Ising model on the ABC-stacked triangular lattice, with J₁, J₂, J₄, J₅, J₆ and h

The infinite ABC-stacked triangular lattice consists of the integer points (x, y, z) with x − y ≡ z mod 3, with metric R² = x² + xy + y² + 4z². Each site has a spin σ = ±1, and H = Σ J σᵢσⱼ − Σ h σᵢ, counting each pair once, with couplings labelled by symmetry class.

class | R² | example | pairs per site
1 | 3 | (0,0,0) to (1,1,0) | 3
2 | 5 | (0,0,0) to (1,0,1) | 3
4 | 9 | (0,0,0) to (3,0,0) | 3
5 | 11 | (0,0,0) to (2,1,1) | 6
6 | 12 | (0,0,0) to (2,2,0) | 3

Bound the ground-state energy per site, E₀, for (J₁, J₂, J₄, J₅, J₆, h) = (12, 10, 2, −2, 2, 5), (4, 3, 2, −2, −1, 32) and (20, −10, 8, −7, 1, 52).

With spatial averages M = ⟨σ⟩ and C = ⟨σᵢσⱼ⟩, the energy per site is E = 3J₁C₁ + 3J₂C₂ + 3J₄C₄ + 6J₅C₅ + 3J₆C₆ − hM. An inequality that holds in every state of a small cluster can be averaged over all the cluster's symmetry images. That makes it a linear constraint on these moments in any configuration, periodic or not. Below, a, b, c, … are the values on a cluster's sites, in order, and brackets give the classes of their pairs. Each step adds a constraint that the last optimum violates, and minimizes E again. The steps were picked from a wider search, with the final certificate known.

For (12, 10, 2, −2, 2, 5), E = −5M + 36C₁ + 30C₂ + 6C₄ − 12C₅ + 6C₆. Term by term, E ≥ −95 at the moments (M, C₁, C₂, C₄, C₅, C₆) = (1, −1, −1, −1, 1, −1).
On the pair a (0,0,0), b (1,1,0) [in class 1], L₁ = ⟨(1−a)(1−b)⟩ = 1 − 2M + C₁ ≥ 0. It was −2 at the last optimum; now linear programming gives E ≥ −90 at (0, −1, −1, −1, 1, −1).
On the triangle a (0,0,0), b (1,1,0), c (1,0,1) [ab in class 1; ac, bc in 2], ⟨(a+b+c)²⟩ = 3 + 2C₁ + 4C₂ ≥ 1, as the sum is odd, so L₂ = 1 + C₁ + 2C₂ ≥ 0. It was −2; now E ≥ −60 at (0, −1, 0, −1, 1, −1).
On (2,−1,0), (0,0,0), (1,1,0) [all pairs in class 1], (a+b+c)² ≥ 1 gives L₃ = 1 + 3C₁ ≥ 0. It was −2; now E ≥ −143/3 at (1/3, −1/3, −1/3, −1, 1, −1).
On (−2,1,0), (0,3,0), (1,0,1) [ac, bc in 5; ab in 6], (a+b−c)² ≥ 1 gives L₄ = 1 − 2C₅ + C₆ ≥ 0. It was −2; now E ≥ −107/3 at (1/3, −1/3, −1/3, −1, 1, 1).
On (0,0,0), (3,0,0), (0,3,0) [all pairs in class 4], (a+b+c)² ≥ 1 gives L₅ = 1 + 3C₄ ≥ 0. It was −2; now E ≥ −95/3 at (1/3, −1/3, −1/3, −1/3, 1, 1).
On (0,0,0), (−1,2,0), (2,1,1) [ab in 1; ac, bc in 5], (a+b−c)² ≥ 1 gives L₆ = 1 + C₁ − 2C₅ ≥ 0. It was −4/3, but (1/3, −1/3, −1/3, −1/3, 1/3, −1/3) still reaches −95/3.
On the rhombus a (2,−1,0), b (0,0,0), c (3,0,0), d (1,1,0) [ab, ac, ad, bd, cd in 1; bc in 4], ⟨(a+b+c+d−1)²⟩ = 5 − 8M + 10C₁ + 2C₄ ≥ 1, so L₇ = 2 − 4M + 5C₁ + C₄ ≥ 0. It was −4/3; now E ≥ −30 at (0, −1/3, −1/3, −1/3, 1/3, −1/3).
On the centred hexagon a (2,−1,0), b (0,0,0), c (3,0,0), d (1,1,0), e (−1,2,0), f (2,2,0), g (0,3,0) [ab, ac, ad, bd, be, cd, cf, de, df, dg, eg, fg in 1; ae, af, bc, bg, cg, ef in 4; ag, bf, ce in 6], ⟨(a+b+c+d+e+f+g)²⟩ = 7 + 24C₁ + 12C₄ + 6C₆ ≥ 1, so L₈ = 1 + 4C₁ + 2C₄ + C₆ ≥ 0. It was −4/3; now E ≥ −161/6 at (1/6, −1/3, −1/3, 1/3, 1/3, −1/3).
On the tetrahedron a (0,0,0), b (0,3,0), c (1,0,1), d (−1,1,1) [cd in 1; ac, ad in 2; ab in 4; bc, bd in 5], ⟨(a−b+c+d−1)²⟩ = 5 − 4M + 2C₁ + 4C₂ − 2C₄ − 4C₅ ≥ 1, so L₉ = 2 − 2M + C₁ + 2C₂ − C₄ − 2C₅ ≥ 0. It was −1/3; now E ≥ −26 at (0, −1/3, −1/3, 1/3, 1/3, −1/3).
The certificate is E + 26 = (25/2)L₂ + (3/4)L₃ + (7/4)L₄ + (7/4)L₆ + (17/4)L₈ + (5/2)L₉, in which no term is negative. From above, a search of periodic cells suggests σ = −1 only where y + 2z ≡ 0, 1 mod 4 (4-site cell). Per cell 8 of 12, 8 of 12, 4 of 12, 8 of 24 and 8 of 12 pairs are antiparallel, which matches the optimum, so E₀ = −26.
Relative to the ordering energy (a uniformly random configuration’s energy minus this one’s), 26, the gap went 265%, 246%, 131%, 83%, 37%, 22%, 22%, 15%, 3.2%, 0, and dropping one constraint reopens it to 64% (L₂), 2.3% (L₃), 4.5% (L₄), 9.0% (L₆), 15% (L₈) or 3.2% (L₉). For general couplings the multipliers are (3J₂ − h)/2 on L₂, (4J₁ − 2J₂ − 10J₄ + 4J₅ + 4J₆ − h)/4 on L₃, (12J₆ − 6J₄ − h)/4 on L₄, (6J₄ − 12J₅ − 12J₆ − h)/4 on L₆, (6J₄ + h)/4 on L₈ and h/2 on L₉. Varying J₅ alone, the proof holds for −11/4 ≤ J₅ ≤ −17/12.

For (4, 3, 2, −2, −1, 32), E = −32M + 12C₁ + 9C₂ + 6C₄ − 12C₅ − 3C₆. With L₁ to L₉, E ≥ −34 at (1, 1, 1/3, −1/3, 1, 1).
On (0,0,0), (3,0,0) [in class 4], L₁₀ = ⟨(1−a)(1−b)⟩ = 1 − 2M + C₄ ≥ 0. It was −4/3; now E ≥ −376/15 at (1/3, −1/15, −1/3, −1/3, 7/15, 1).
On (0,0,0), (2,2,0), (1,0,1) [ac in 2; bc in 5; ab in 6], (a−b+c)² ≥ 1 gives L₁₁ = 1 + C₂ − C₅ − C₆ ≥ 0. It was −4/5; now E ≥ −47/2 at (1/2, 0, 0, 0, 1/2, 1/2).
On the sites of L₈, ⟨(a+b+c+d+e+f+g−4)²⟩ = 23 − 56M + 24C₁ + 12C₄ + 6C₆ ≥ 1, so L₁₂ = 11 − 28M + 12C₁ + 6C₄ + 3C₆ ≥ 0. It was −3/2; now E ≥ −248/11 at (7/11, 3/11, 3/11, 3/11, 7/11, 7/11).
On the tetrahedron a (0,0,0), b (1,1,0), c (−1,2,0), d (0,1,2) [ab, ac, bc in 1; ad, bd, cd in a further class 7′, with R² = 17], ⟨(a+b+c−d−1)²⟩ = 5 − 4M + 6C₁ − 6C₇′ ≥ 1, so 2 − 2M + 3C₁ − 3C₇′ ≥ 0. On a (0,1,−1), b (0,0,0), c (2,2,0), d (1,0,1) [ab, bd in 2; ac, cd in 5; bc in 6; ad in 7′], ⟨(a+b−c+d−1)²⟩ = 5 − 4M + 4C₂ − 4C₅ − 2C₆ + 2C₇′ ≥ 1, so 2 − 2M + 2C₂ − 2C₅ − C₆ + C₇′ ≥ 0. Adding these two with weights 1 and 3 cancels C₇′ and leaves L₁₃ = 8 − 8M + 3C₁ + 6C₂ − 6C₅ − 3C₆ ≥ 0. It was −4/11; now E ≥ −22 at (2/3, 1/3, 1/3, 1/3, 2/3, 5/9).
The certificate is E + 22 = (3/2)L₆ + 3L₁₀ + (1/2)L₁₂ + (3/2)L₁₃. Take σ = −1 only where 7x + 2y − z ≡ 0 mod 18 (6-site cell). Per cell 6 of 18, 6 of 18, 6 of 18, 6 of 36 and 4 of 18 pairs are antiparallel, which matches the optimum, so E₀ = −22.
Relative to the ordering energy, 22, the gap went 55%, 14%, 6.8%, 2.5%, 0, and dropping one constraint reopens it to 3.6% (L₆), 9.1% (L₁₀), 4.5% (L₁₂) or 2.5% (L₁₃). The simpler choice of σ = −1 only where 4x + 2y − z ≡ 0 mod 9 (3-site cell) has moments (1/3, 1/9, −1/3, −1/3, 5/9, 1/9), so the certificate's nonzero term is L₁₂ = 4/3, and it lies (1/2)·(4/3) = 2/3 above the lower bound.

For (20, −10, 8, −7, 1, 52), E = −52M + 60C₁ − 30C₂ + 24C₄ − 42C₅ + 3C₆. With L₁ to L₁₃, E ≥ −389/5 at (1/3, −1/15, 1, −1/3, 7/15, 17/45).
On the centred triangle a (0,0,0), b (3,0,0), c (1,1,0), d (0,3,0) [ac, bc, cd in 1; ab, ad, bd in 4], ⟨(a+b+c+d−1)²⟩ = 5 − 8M + 6C₁ + 6C₄ ≥ 1, so L₁₄ = 2 − 4M + 3C₁ + 3C₄ ≥ 0. It was −8/15; now E ≥ −527/7 at (2/7, −1/7, 1, −1/7, 3/7, −1/7).
On the tetrahedron a (0,0,0), b (1,1,0), c (−1,2,0), d (0,−1,1) [ab, ac, bc in 1; ad in 2; bd, cd in 5], ⟨(a+b+c−d−1)²⟩ = 5 − 4M + 6C₁ − 2C₂ − 4C₅ ≥ 1, so L₁₅ = 2 − 2M + 3C₁ − C₂ − 2C₅ ≥ 0. It was −6/7; now E ≥ −191/3 at (1/3, 1/9, 1, −1/3, 1/3, −1/3).
On a (2,−1,0), b (0,0,0), c (1,1,0), d (−1,2,0), e (0,3,0), f (1,0,1), g (−1,1,1), k (2,1,1), l (0,2,1), add these lines, whose means follow the arrows:
  −(a + b + c + d + e + f + g + l) − 2k → −10M
  2(fg + gl) + ab + bc + bd + cd + de + fk + fl + kl → 12C₁
  −(af + bf + ck + dl + el) − 2(bg + dg) → −9C₂
  3gk + ad + be → 5C₄
  −(al + ef) − 2(ag + bk + dk + eg) → −10C₅
  ae → C₆
Over 2⁹ states the least sum is −11, so L₁₆ = 11 − 10M + 12C₁ − 9C₂ + 5C₄ − 10C₅ + C₆ ≥ 0. It was −16/3; now E ≥ −1241/25 at (11/25, 1/25, 1/5, −3/25, 13/25, 13/25).
The certificate is E + 1241/25 = (57/25)L₆ + (6/25)L₁₀ + (3/50)L₁₂ + (31/10)L₁₄ + (231/50)L₁₅ + (141/50)L₁₆. Take σ = −1 only at (0,0,0), (−2,1,0), (2,2,0), (1,4,0), (1,0,1), (2,1,1), (4,3,1), with periods (5,0,−1), (5,−5,1), (0,5,1) (25-site cell). Per cell 36 of 75, 30 of 75, 42 of 75, 36 of 150 and 18 of 75 pairs are antiparallel, which matches the optimum, so E₀ = −1241/25.
Relative to the ordering energy, 1241/25, the gap went 57%, 52%, 28%, 0, and dropping one constraint reopens it to 1.4% (L₆), 0.032% (L₁₀), 0.24% (L₁₂), 2.6% (L₁₄), 1.5% (L₁₅) or 28% (L₁₆). The simpler choice of σ = −1 only where x + z ≡ 0 mod 2 (2-site cell) has moments (0, −1/3, 1/3, −1/3, 1/3, 1), so the certificate's nonzero terms are L₁₀ = 2/3 and L₁₂ = 8, and it lies (6/25)·(2/3) + (3/50)·8 = 16/25 above the lower bound.

The searches whose results were kept took 2 s.